A sum of squares for the transverse-field Ising model on an infinite chain with second-neighbour bonds

Each site has a spin ½ with Pauli matrices X, Y, Z, and a string is a product of these. H is the sum of h over all shifts of the site numbers. Enclose the ground-state energy per site, e₀, for
  (a) h = 2Z₁Z₂ + Z₁Z₃ − 2X₁
  (b) h = −Z₁Z₂ − 2Z₁Z₃ − 4X₁

Bounds are rounded outwards (lower ones down, upper ones up). Unless stated otherwise, percentages come from the rounded numbers as printed.

(a) Giving each term its own lowest eigenvalue, e₀ ≥ −5. The aim is to write the energy as a constant plus squares A†A, whose means cannot be negative. H is unchanged by shifts. Average the ground state over them, and write ≃ between operators that then have equal means. In A†A, two strings with real coefficients leave a cross term only if they commute, and a relative factor i reverses that. Take
  A₁ = 4 − 2Z₂Z₄ − 6Z₃Z₄ − 7X₄ + 7iY₃Z₄ − 4Z₁Z₄
    A₁†A₁ = 170 − 16Z₂Z₄ − 48Z₃Z₄ − 56X₄ − 32Z₁Z₄ + 24Z₂Z₃ + 16Z₁Z₂ − 84X₃ + 48Z₁Z₃ − 98Y₃Y₄ ≃ 170 + 32Z₁Z₃ − 8Z₁Z₂ − 140X₁ − 32Z₁Z₄ − 98Y₁Y₂
  A₂ = 8 + 2Z₁Z₃ + 9Z₂Z₃ + 4Z₃Z₄ − 5X₃ − 5iY₂Z₃
    A₂†A₂ = 215 + 32Z₁Z₃ + 144Z₂Z₃ + 64Z₃Z₄ − 80X₃ + 36Z₁Z₂ + 16Z₁Z₄ + 72Z₂Z₄ − 90X₂ + 50Y₂Y₃ ≃ 215 + 104Z₁Z₃ + 244Z₁Z₂ − 170X₁ + 16Z₁Z₄ + 50Y₁Y₂
Let W = A₁†A₁ + 2A₂†A₂, and compare it with the energy term by term:
operator | coefficient in W | in 240h
Z₁Z₂ | −8 + 2·244 = 480 | 480
Z₁Z₃ | 32 + 2·104 = 240 | 240
X₁ | −140 + 2·(−170) = −480 | −480
Z₁Z₄ | −32 + 2·16 = 0 | 0
Y₁Y₂ | −98 + 2·50 = 2 | 0
1 | 170 + 2·215 = 600 | 0
So 240h ≃ W − 600 − 2Y₁Y₂. As ⟨W⟩ ≥ 0 and no string's mean exceeds 1 in size, e₀ ≥ (−600 − 2)/240 = −301/120 ≥ −2.5084.

For an upper bound, start from the state with X₁ = X₂ = 1, repeated every two sites. With c = cos θ and s = sin θ, U = exp(iθG/2) has U†PU = cP + i·sPG if P anticommutes with G. Apply U, with all its repeats, in turn for
  G = Z₁Y₂, c₁ = 15/17, s₁ = −8/17
  G = Y₂Z₃, c₂ = 24/25, s₂ = −7/25
Only products of the fixed strings have nonzero means in the starting state, so ⟨Z₁Z₂⟩ = s₁c₂ = −192/425, ⟨Z₁Z₃⟩ = 0, ⟨X₁⟩ = ⟨X₂⟩ = c₁c₂ = 72/85, ⟨Z₂Z₃⟩ = c₁s₂ = −21/85, ⟨Z₂Z₄⟩ = c₁s₁c₂s₂ = 4032/36125. The terms of h and of its shift by 1 give e₀ ≤ [2·(−192/425) − 2·(72/85) + 2·(−21/85) + 4032/36125 − 2·(72/85)]/2 ≤ −2.3371.

Hence −2.5084 ≤ e₀ ≤ −2.3371, a gap of 7.3% of the trial energy's depth below the spectrum's mean (at 0). A ring of 12 sites gives −2.397 (uncertified). Of the unrounded lower bound's slack in that ring, in shares rounded to add up, the squares in turn hold 42%, 53%, and the leftover terms 5%.

(b) Term by term, e₀ ≥ −7. Average as before. Take
  A₁ = 8 − 10X₂ − 2iZ₁Y₂ − 4iY₂Z₃ − 5iZ₂Y₄
    A₁†A₁ = 209 − 160X₂ − 40Z₁Z₂ − 80Z₂Z₃ + 100Y₂Y₄ + 16Z₁Z₃ ≃ 209 − 160X₁ − 120Z₁Z₂ + 100Y₁Y₃ + 16Z₁Z₃
  A₂ = 8Z₁ − 8Z₃ − 5iY₁ + 5iY₃
    A₂†A₂ = 178 − 128Z₁Z₃ − 80X₁ − 80X₃ − 50Y₁Y₃ ≃ 178 − 128Z₁Z₃ − 160X₁ − 50Y₁Y₃
Let W = A₁†A₁ + 2A₂†A₂:
operator | in W | in 120h
Z₁Z₂ | −120 | −120
Z₁Z₃ | 16 + 2·(−128) = −240 | −240
X₁ | −160 + 2·(−160) = −480 | −480
Y₁Y₃ | 100 + 2·(−50) = 0 | 0
1 | 209 + 2·178 = 565 | 0
So 120h ≃ W − 565. As ⟨W⟩ ≥ 0, e₀ ≥ −113/24 ≥ −4.7084.

For an upper bound, take the state (unnormalized, with Z = 1 on ↑), repeated every two sites:
  |↑↑⟩ + 2|↑↓⟩ + 2|↓↑⟩ + 5|↓↓⟩ on sites 2 and 3, with ⟨X₂⟩ = ⟨X₃⟩ = 12/17, ⟨Z₂⟩ = ⟨Z₃⟩ = −12/17, ⟨Z₂Z₃⟩ = 9/17
A term's mean is the product of its parts' means in the blocks. The terms of h and of its shift by 1 give e₀ ≤ [−(−12/17)·(−12/17) − 2·(−12/17)·(−12/17) − 4·(12/17) − 9/17 − 2·(−12/17)·(−12/17) − 4·(12/17)]/2 = −2505/578 ≤ −4.3339.

Hence −4.7084 ≤ e₀ ≤ −4.3339, a gap of 8.6% of the trial energy's depth below the spectrum's mean (at 0). A ring of 12 sites gives −4.451. The squares hold 77%, 23%.